Young-diagram inequalities for an SU(3) strip with four sites, one triangle and one pendant site per cell

For each n ∈ ℤ, the sites aₙ, bₙ, cₙ and dₙ have three states (colours), P swaps two sites, and

H = Σₙ [2 [P(aₙ, bₙ) + P(aₙ, aₙ₊₁) + P(bₙ, cₙ)] + P(aₙ, dₙ) + P(dₙ, aₙ₊₁)].

Bound the ground-state energy per cell, e, in exact rationals.

Bounds and percentage ranges are rounded outwards (lower ends down, upper ends up), but values after ≈ are rounded to the nearest. The gap and percentages come from the printed bounds.

Averaged over n, let x = ⟨P(aₙ, bₙ)⟩, y = ⟨P(aₙ, dₙ) + P(dₙ, aₙ₊₁)⟩/2, z = ⟨P(aₙ, aₙ₊₁)⟩ and u = ⟨P(bₙ, cₙ)⟩, so that e = 2x + 2y + 2z + 2u. A block here is two groups of sites, with one coupling inside each and one between them. The sum P(A) of all swaps in a group equals Σ(column − row) over the boxes of its Young diagram, which has at most three rows and is written by row lengths. The swaps across are P(A; B) = P(A ∪ B) − P(A) − P(B), and α⊗β → γ gives the diagrams of A, B and A ∪ B. A block's lowest level, averaged over its images under the lattice's symmetries, is a linear inequality on the means, and a linear program combines these.

Single bonds give x ≥ −1, y ≥ −1, z ≥ −1 and u ≥ −1, so e ≥ −2 − 2 − 2 − 2 = −8. Such blocks of three gain nothing in x, y, z and u alone.

Blocks of four sites:
- P(b₁, d₁, a₂; a₁) is least for [21]⊗[1] → [211], at −2 − 0 = −2, so x + y + z ≥ −2 (the last optimum had −3).
Then e = 2(x + y + z) + 2u ≥ −4 − 2 = −6. An optimal point is x = −2/3, y = −2/3, z = −2/3, u = −1.

Blocks of five sites:
- P(d₁, b₂, d₂, a₃; a₂) is least for [22]⊗[1] → [221], at −2 − 0 = −2, tied with [31]⊗[1] → [311], so x + 2y + z ≥ −2 (was −8/3).
- P(a₁, d₁, b₂, a₃; a₂) is least for [22]⊗[1] → [221], at −2 − 0 = −2, tied with [31]⊗[1] → [311], so x + y + 2z ≥ −2 (was −8/3).
Then e = (2/3)x + (2/3)(x + 2y + z) + (2/3)(x + y + 2z) + 2u ≥ −2/3 − 4/3 − 4/3 − 2 = −16/3 ≈ −5.3333. An optimal point is x = −1, y = −1/3, z = −1/3, u = −1.

Blocks of six sites:
- P(a₁, d₁, b₂, d₂, a₃; a₂) is least for [32]⊗[1] → [321], at 0 − 2 = −2, tied with [41]⊗[1] → [411], so x + 2y + 2z ≥ −2 (was −7/3).
Then e = x + (x + 2y + 2z) + 2u ≥ −1 − 2 − 2 = −5. An optimal point is x = −1, y = 0, z = −1/2, u = −1.

Bring in the uncoupled p = ⟨P(aₙ, cₙ)⟩, which must cancel in the end:
- P(d₁, b₂, c₂, d₂, a₃; a₂) is least for [32]⊗[1] → [321], at 0 − 2 = −2, tied with [41]⊗[1] → [411], so x + 2y + z + p ≥ −2.
- P(a₁, d₁, b₂, c₂, a₃; a₂) is least for [32]⊗[1] → [321], at 0 − 2 = −2, tied with [41]⊗[1] → [411], so x + y + 2z + p ≥ −2.
- 2P(a₁, c₁; b₁) − P(a₁, c₁) is least for [11]⊗[1] → [111], at 2(−3 + 1) − (−1) = −3, tied with [2]⊗[1] → [21], so 2x + 2u − p ≥ −3.
Then e = (2/3)(x + 2y + 2z) + (2/9)(x + 2y + z + p) + (2/9)(x + y + 2z + p) + (4/9)(2x + 2u − p) + (10/9)u ≥ −4/3 − 4/9 − 4/9 − 4/3 − 10/9 = −14/3 ≈ −4.6667. An optimal point is x = −2/3, y = −1/3, z = −1/3, u = −1, p = −1/3.

All two-group blocks of up to six among nine consecutive sites (ordered a₁, b₁, c₁, d₁, a₂, …), with 23 unknowns, stay at −14/3. The uncoupled p was picked with hindsight, by trying subsets of the means in this program's certificate.

From above, take products of antisymmetrized blocks. A swap is −1 inside one, and between blocks its mean is the chance of equal colours. Periods of 1, 2 and 3 cells were searched.
- Single sites, repeated every two cells: give colour 1 to a₁, c₁, b₂, colour 2 to b₁, d₁, c₂, d₂ and colour 3 to a₂. Then x = 0, y = 0, z = 0 and u = 0, so e ≤ 0.
- Pairs, repeated every two cells: antisymmetrize b₁c₁ in colours {1, 2} and b₂c₂ in colours {1, 3}; give colour 1 to d₁, d₂, colour 2 to a₂ and colour 3 to a₁. Then x = 0, y = 0, z = 0 and u = −1, so e ≤ −2.
- Up to three sites, repeated every cell: antisymmetrize a₁b₁c₁ in a singlet; give colour 1 to d₁. Then x = −1, y = 1/3, z = 1/3 and u = −1, so e ≤ −8/3 ≈ −2.6667.

Numerically, weighted clusters of 9 sites certify e ≥ −4.200 (2 s for the best cluster tried), and a matrix-product state of bond dimension 32 certifies e ≤ −4.043 (4 s). The gap between the rational bounds −14/3 and −8/3 is 2.00, about 30% of the best upper bound's depth below the infinite-temperature energy of 8/3. By the numerical bounds, the rational lower bound's own error is 23 to 32% of that gap.

The matrix-product state has x = −0.4763, y = −0.3472, z = −0.2420, u = −0.9564 and p = −0.1463 (uncertified). Its excess over −14/3, which includes its own error, is the sum of each inequality's slack times its multiplier:

inequality | slack | multiplier | product
x + 2y + 2z ≥ −2 | 0.3453 | 2/3 | 0.2302
x + 2y + z + p ≥ −2 | 0.4410 | 2/9 | 0.0980
x + y + 2z + p ≥ −2 | 0.5462 | 2/9 | 0.1214
2x + 2u − p ≥ −3 | 0.2809 | 4/9 | 0.1248
u ≥ −1 | 0.0436 | 10/9 | 0.0484

These products, from the rounded means, add up to 0.6228.

With coupling J on the x, z and u bonds, e = Jx + 2y + Jz + Ju. Keep to coupled pairs. Other blocks then matter too:
- P(a₁, d₁, d₂, a₃; a₂) is least for [22]⊗[1] → [221], at −2 − 0 = −2, tied with [31]⊗[1] → [311], so y + z ≥ −1.
- 2P(a₁, a₂; d₁) − P(a₁, a₂) is least for [11]⊗[1] → [111], at 2(−3 + 1) − (−1) = −3, tied with [2]⊗[1] → [21], so 4y − z ≥ −3.

J | optimal x, y, z, u | e ≥
0 to 1/3 | 0, −4/5, −1/5, −1 | −8/5 − (6/5)J
1/3 to 1 | −1/2, −3/4, 0, −1 | −3/2 − (3/2)J
1 to 2 | −1, −1/2, 0, −1 | −1 − 2J
2 to 4 | −1, 0, −1/2, −1 | −(5/2)J